From density inequalities to an energy bound: U²¹⁺

The uranium ion U²¹⁺ has 71 electrons and a fixed nucleus, with H = Σᵢ(−½∇ᵢ² − 92/rᵢ) + W (continuum, nonrelativistic, atomic units), where W sums 1/rᵢⱼ over 2485 pairs. A state with density ρ has kinetic energy T ≥ K∫ρ^(5/3) with K = 2.235 (Lieb–Thirring, with Frank, Hundertmark, Jex and Nam's constant), and ⟨W⟩ ≥ D(ρ) − C∫ρ^(4/3) with C = 1.68 (Lieb–Oxford), where D is the Hartree energy. Use them to bound U²¹⁺'s lowest energy E.

Bounds are rounded outwards (lower ones down, upper ones up). Gaps and percentages come from the printed numbers.

The Hartree–Fock determinant [Xe] 4f¹⁴ 5d³ ⁴F gives E ≤ −25509. It has T = 25510 against K∫ρ^(5/3) = 18976, and a repulsion 414 below its Hartree energy against the allowance C∫ρ^(4/3) = 906 (ρ spherically averaged). So Lieb–Thirring gives away 6534, or 26% of T, and Lieb–Oxford 492.

Without W, Lieb–Thirring gives E ≥ −1.471 × 92² × 71^(1/3) ≥ −51556, where the exact shells give −92²(2/2 + 8/8 + 18/18 + 32/32 + 11/50) ≥ −35719. To keep W, use D(ρ) ≥ ∫Vρ − D(σ), which drops D(ρ − σ) ≥ 0. Here σ is a sum of Gaussians of charges q and radii a, with the potential V = Σq erf(r/a)/r. Then E ≥ 71μ − D(σ) + ∫min[Kρ^(5/3) − Cρ^(4/3) − (92/r − V + μ)ρ], minimized over ρ at each point. With (q, a) = (1.3, 0.0071), (7.7, 0.034), (23.6, 0.11), (38, 0.31) and μ = −27, E ≥ −38755. That is still 3036 below the bare shells.

Instead, apply Lieb–Thirring only to a share ε of T, just to tame the concave term, and keep the rest exact. As f(ρ) = εKρ^(5/3) − Cρ^(4/3) ≥ −C²ρ/(4εK), that costs about εT + 71C²/(4εK) = 25510ε + 22.4/ε, which suggests ε ≈ 0.030. The full bound is best at ε = 0.029, which leaves 71 electrons in h = −0.4855∇² − 92/r + V − C²/(0.116K), a shift of about 10.9. Then (q, a) = (1.2, 0.0092), (5.1, 0.036), (14.4, 0.097), (32.3, 0.26), (18, 0.56) gives D(σ) ≤ 8794.85 (the unrounded sum of self-energies near 62.4, 288, 853, 1601, 231 and cross terms near 186, 200, 168, 43.5, 801, 708, 185, 1891, 515, 1063) and, per electron, the lower bounds 1s² −3795.36, 2s² −675.50, 2p⁶ −653.20, 3s² −188.53, 3p⁶ −177.89, 3d¹⁰ −158.17, 4s² −66.41, 4p⁶ −61.58, 4d¹⁰ −52.64, 4f¹⁴ −40.36, 5s² −34.04, 5p⁶ −32.10, 5d³ −28.66, so E ≥ −17827.42 − 8794.85 ≥ −26623.

A better line under f is a tangent to its convex envelope g, taken at the local value of σ: f(ρ) ≥ g(σ) + g′(σ)(ρ − σ). For ε = 0.042, g = f above ρ = (C/(2εK))³ = 717, where the determinant has about 19 electrons. Now h = −0.479∇² − 92/r + V + g′(σ), with (q, a) = (0.16, 0.0048), (1.2, 0.011), (5.2, 0.038), (14.4, 0.099), (33, 0.26), (17.2, 0.58). The tables give its terms at a few radii (adding V's parts as rounded), and then its filled levels beside the unscreened ones.

r | σ | V | g′(σ)
0.01 | 93100 | 16 + 96 + 151 + 164 + 143 + 33 = 603 | 220
0.03 | 12000 | 5 + 40 + 128 + 159 + 143 + 33 = 508 | 30.7
0.1 | 1280 | 2 + 12 + 52 + 122 + 136 + 33 = 357 | −5.88
0.3 | 101 | 0.5 + 4.0 + 17.3 + 48.0 + 98.7 + 30.7 = 199.2 | −7.52
1 | 0.81 | 0.2 + 1.2 + 5.2 + 14.4 + 33.0 + 16.9 = 70.9 | −7.52

subshell | electrons | −92²/(1.916n²) | determinant's orbital energy | level ≥
1s | 2 | −4418 | −3734 | −3667.77
2s | 2 | −1104 | −668 | −659.64
2p | 6 | −1104 | −646 | −640.36
3s | 2 | −491 | −184 | −183.50
3p | 6 | −491 | −173 | −173.93
3d | 10 | −491 | −153 | −155.90
4s | 2 | −276 | −60.0 | −62.88
4p | 6 | −276 | −55.0 | −58.34
4d | 10 | −276 | −45.7 | −49.76
4f | 14 | −276 | −32.9 | −37.64
5s | 2 | −177 | −25.1 | −30.71
5p | 6 | −177 | −22.9 | −28.84
5d | 3 | −177 | −19.3 | −25.47

With D(σ) ≤ 8848.21 (the unrounded sum of self-energies near 2.13, 52.2, 284, 836, 1671, 203 and cross terms near 18.1, 24.5, 26.2, 22.9, 5.35, 178, 196, 172, 40.1, 797, 737, 174, 1927, 475, 1008) and ∫[σg′(σ) − g(σ)] ≤ 294.15, E ≥ −17277.79 − 8848.21 − 294.15 ≥ −26421. Other shares, with σ refitted, give:

ε | constant shift: E ≥ | tangent: E ≥ | gain
0.01 | −27595 | −27589 | 6
0.02 | −26733 | −26673 | 60
0.08 | −27563 | −26583 | 980
0.2 | −31487 | −27436 | 4051

Evaluating each step in the determinant splits the gap (uncertified):

step | constant, ε = 0.029 | tangent, ε = 0.042
Lieb–Oxford | 492 | 492
Lieb–Thirring on εT | 189 | 274
replacing f by a line | 417 | 134
D(ρ − σ) | 1 | 2
the rest (orbital relaxation, mesh and rounding) | 15 | 10

The pointwise, constant and tangent bounds miss the determinant by 52%, 4.4% and 3.6% of its energy. In the last, Lieb–Oxford causes 54% of the gap. The bound −26421 closes 91% of the bare shells' gap. Onsager's smearing, which needs no share of T, gives the best bound, E ≥ −25909. The pointwise, constant and tangent bounds took 0.5, 1 and 7 seconds, but the constant one started from the σ of Onsager's bound, which took 6.